Delsarte–Yudin bounds for 56 particles on the sphere S³ with the long-range repulsion −r^(3/2)

N = 56 classical particles lie on the unit sphere in ℝ⁴, and r is the chord between two. The energy E sums −r^(3/2) over all 1540 pairs, and E₀ is its minimum.

Bounds are rounded outwards (lower ones down, upper ones up). Gaps come from the printed bounds.

With t = x·y = 1 − r²/2, a pair has f(t) = −(2 − 2t)^(3/4). The zonal polynomials of S³ are P₁ = t, P₂ = (4t² − 1)/3, P₃ = 2t³ − t, P₄ = (16t⁴ − 12t² + 1)/5, P₅ = (16t⁵ − 16t³ + 3t)/3, P₆ = (64t⁶ − 80t⁴ + 24t² − 1)/7, P₇ = 16t⁷ − 24t⁵ + 10t³ − t, … By the addition theorem, each structure factor S_k = 1 + (1/28) Σ_pairs P_k(t) is a sum of squares. For h = Σ c_k P_k,
E = 1568 c₀ − 28 h(1) + Σ_pairs (f − h) + 28 Σ_(k≥1) c_k S_k,
so E₀ ≥ 1568 c₀ − 28 h(1) if h ≤ f and c₁, c₂, … ≥ 0.

Where should h touch f? The uniform moments are ⟨t^j⟩ = 0, 1/4, 0, 1/8, 0, 5/64, 0, 7/128, 0, … If S₁ to S_m vanished, a particle's 55 partners would have Σ t^j = 56⟨t^j⟩ − 1 = −1, 13, −1, 6, −1, 27/8, −1, 33/16, −1, … up to j = m. Rule m, the Gauss or Radau quadrature for these sums, puts w partners at each root t of a polynomial. As f's derivatives are nonnegative, its Hermite interpolant there is an h ≤ f. Each has c_k ≥ 0, and proves E₀ ≥ 28 Σ w f. The last column is the rule's own 1 + Σ w P_(m+1)(t), which no real configuration can make negative. All entries are calculated from the unrounded t and w.
m | polynomial | t (w) | f(t) | lower bound | S_(m+1)
1 | 55t + 1 | −0.018 (55) | −1.705 | −2625.2 | −17
2 | (t + 1)(9t − 2) | −1 (10.82), 2/9 (44.18) | −2.828, −1.393 | −2579.9 | −19
3 | 17t² + t − 4 | −0.515 (26.86), 0.457 (28.14) | −2.297, −1.064 | −2566.43 | −9.2
4 | (t + 1)(12t² − 3t − 2) | −1 (3.77), −0.302 (29.87), 0.552 (21.36) | −2.828, −2.050, −0.9210 | −2563.83 | −9.3
5 | 42t³ + 6t² − 19t − 1 | −0.723 (12.94), −0.052 (26.64), 0.632 (15.41) | −2.529, −1.747, −0.7942 | −2562.697 | −5.0
6 | (t + 1)(72t³ − 12t² − 27t + 2) | −1 (1.65), −0.573 (16.81), 0.073 (23.7), 2/3 (12.84) | −2.828, −2.362, −1.589, −0.7378 | −2562.423 | −3.9
7 | 104t⁴ + 40t³ − 63t² − 15t + 4 | −0.837 (6.19), −0.401 (17.34), 0.167 (20.17), 0.686 (11.3) | −2.654, −2.165, −1.466, −0.7056 | −2562.3318 | −0.24
8 | (t + 1)(160t⁴ + 56t³ − 96t² − 21t + 6) | −1 (0.2), −0.819 (6.43), −0.389 (17.16), 0.171 (19.96), 0.687 (11.25) | −2.828, −2.634, −2.152, −1.461, −0.7046 | −2562.3299 | 5.9
At m = 9, 16t⁵ + 240t⁴ + 80t³ − 144t² − 33t + 9 has a root outside (−1, 1). Rule 8 has S₁₀ = 3.4, S₁₁ = −3.5, S₁₂ = 0.67, S₁₃ = 0.98, S₁₄ = 0.98.

For an explicit h of degree 6, round the nodes to −1, −0.55, −0.55, 0.05, 0.05, 0.65, 0.65 (doubled where h is tangent). Calculated unrounded and shown to 6 decimals, f's divided differences are
order 0: −2.828427, −2.336261, −2.336261, −1.618323, −1.618323, −0.765286, −0.765286
order 1: 1.093704, 1.130449, 1.196563, 1.277623, 1.421729, 1.639898
order 2: 0.081656, 0.11019, 0.135101, 0.240176, 0.363614
order 3: 0.027175, 0.041519, 0.087562, 0.205731
order 4: 0.013661, 0.038369, 0.098474
order 5: 0.014975, 0.050087
order 6: 0.02128
h = −2.828427 + 1.093704(t + 1) + 0.081656(t + 1)(t + 0.55) + 0.027175(t + 1)(t + 0.55)² + 0.013661(t + 1)(t + 0.55)²(t − 0.05) + 0.014975(t + 1)(t + 0.55)²(t − 0.05)² + 0.02128(t + 1)(t + 0.55)²(t − 0.05)²(t − 0.65)
= −1.681798 + 1.261543t + 0.156071t² + 0.06011t³ + 0.041376t⁴ + 0.043703t⁵ + 0.02128t⁶
= −1.635946 + 1.305256 P₁ + 0.149305 P₂ + 0.051906 P₃ + 0.021243 P₄ + 0.008194 P₅ + 0.002328 P₆.
Here f − h = (t + 1)(t + 0.55)²(t − 0.05)²(t − 0.65)² f⁽⁷⁾(ξ)/5040 ≥ 0, h(1) = −0.097714 and E₀ ≥ −2562.43.

Rule 8 violates S₁₁ ≥ 0. Linear programs go further, with h ≤ f proved in interval arithmetic.
degree | k > 8 held at S_k ≈ 0 | nearest shells t (w) with w ≥ 0.01, uncertified | lower bound | next S_k ≤ −0.002 (k ≤ 26) | seconds
11 | 11 | −0.26 (11.62), 0.196 (18.31), 0.689 (11.01) | −2562.3229 | S₁₂ = −1.4 | 0.04
12 | 11, 12 | −0.163 (8.87), 0.208 (17.15), 0.69 (10.94) | −2562.3219 | S₁₃ = −1.7 | 0.05
13 | 11, 12, 13 | 0.018 (10.04), 0.257 (12.23), 0.692 (10.69) | −2562.3171 | S₁₈ = −0.12 | 0.05
18 | 11, 12, 13, 18 | 0.012 (9.91), 0.255 (12.47), 0.692 (10.7) | −2562.3171 | S₂₁ = −0.033 | 0.05
26 | 11, 12, 13, 18, 21 | 0.014 (9.93), 0.256 (12.42), 0.692 (10.7) | −2562.3171 | – | 0.07

The best of 916 numerical descents has, numerically, 29 kinds of site, with t from −0.939 to 0.759. Its verified energy gives −2562.3171 ≤ E₀ ≤ −2562.2924. Random positions average −2518.06, so the correlation energy (the amount that the upper bound saves) is 44.23. Relative to the correlation energy, the gap is 142% at degree 1, 40% at 2, 9.4% at 3, 3.5% at 4, 0.91% at 5, 0.30% at 6, 0.089% at 7, 0.085% at 8, 0.069% at 11, 0.067% at 12, 0.056% at 13, 0.056% at 18 and 0.056% at 26.

Of the remaining gap of 0.0247, Σ (f − h) supplies 57.1% (all shares are uncertified, and from unrounded values). Here the trial's pairs are assigned to the relaxed optimum's nearest shell in t:
r | partners, relaxed | partners, trial | share of gap
0.784 | 10.7 | 11.07 | 43.8%
1.220 | 12.4 | 12.25 | 6.7%
1.404 | 9.93 | 9.29 | 0.4%
1.615 | 0.31 | 4.79 | 0.1%
1.665 | 12.5 | 7.64 | 0.1%
1.808 | 5.06 | 6.07 | 0.9%
1.935 | 4.12 | 3.89 | 5.1%
The S_k supply 42.9%, with 9.7% from those that the next table leaves out. Forbidding P_k at degree 26 adds the last column to the relative gap. A 0 means zero within the solvers' tolerance.
k | c_k | relaxed S_k | trial S_k | share of gap | loss
1 | 1.31 | 0 | 0 | 0% | 2600%
2 | 0.151 | 0 | 5.3×10⁻⁶ | 0.1% | 116%
5 | 0.0106 | 0 | 0.0089 | 10.7% | 2.8%
6 | 0.00408 | 0 | 0.0069 | 3.2% | 0.78%
7 | 0.00125 | 0 | 0.032 | 4.5% | 0.18%
8 | 0 | 0.87 | 1.6 | 0% | 0
9 | 0 | 4.7 | 3.9 | 0% | 0
10 | 0 | 1.7 | 1.1 | 0% | 0
11 | 0.000250 | 0 | 0.27 | 7.8% | 0.023%
13 | 0.000122 | 0 | 0.50 | 6.9% | 0.0093%

No slack term can exceed the gap, so a ground state has every r ≥ 0.29 (by interval bounds on the last f − h; the trial's least is 0.694) and S₁ ≤ 0.0247/(28c₁) ≤ 0.00068, or |Σx| ≤ 0.20.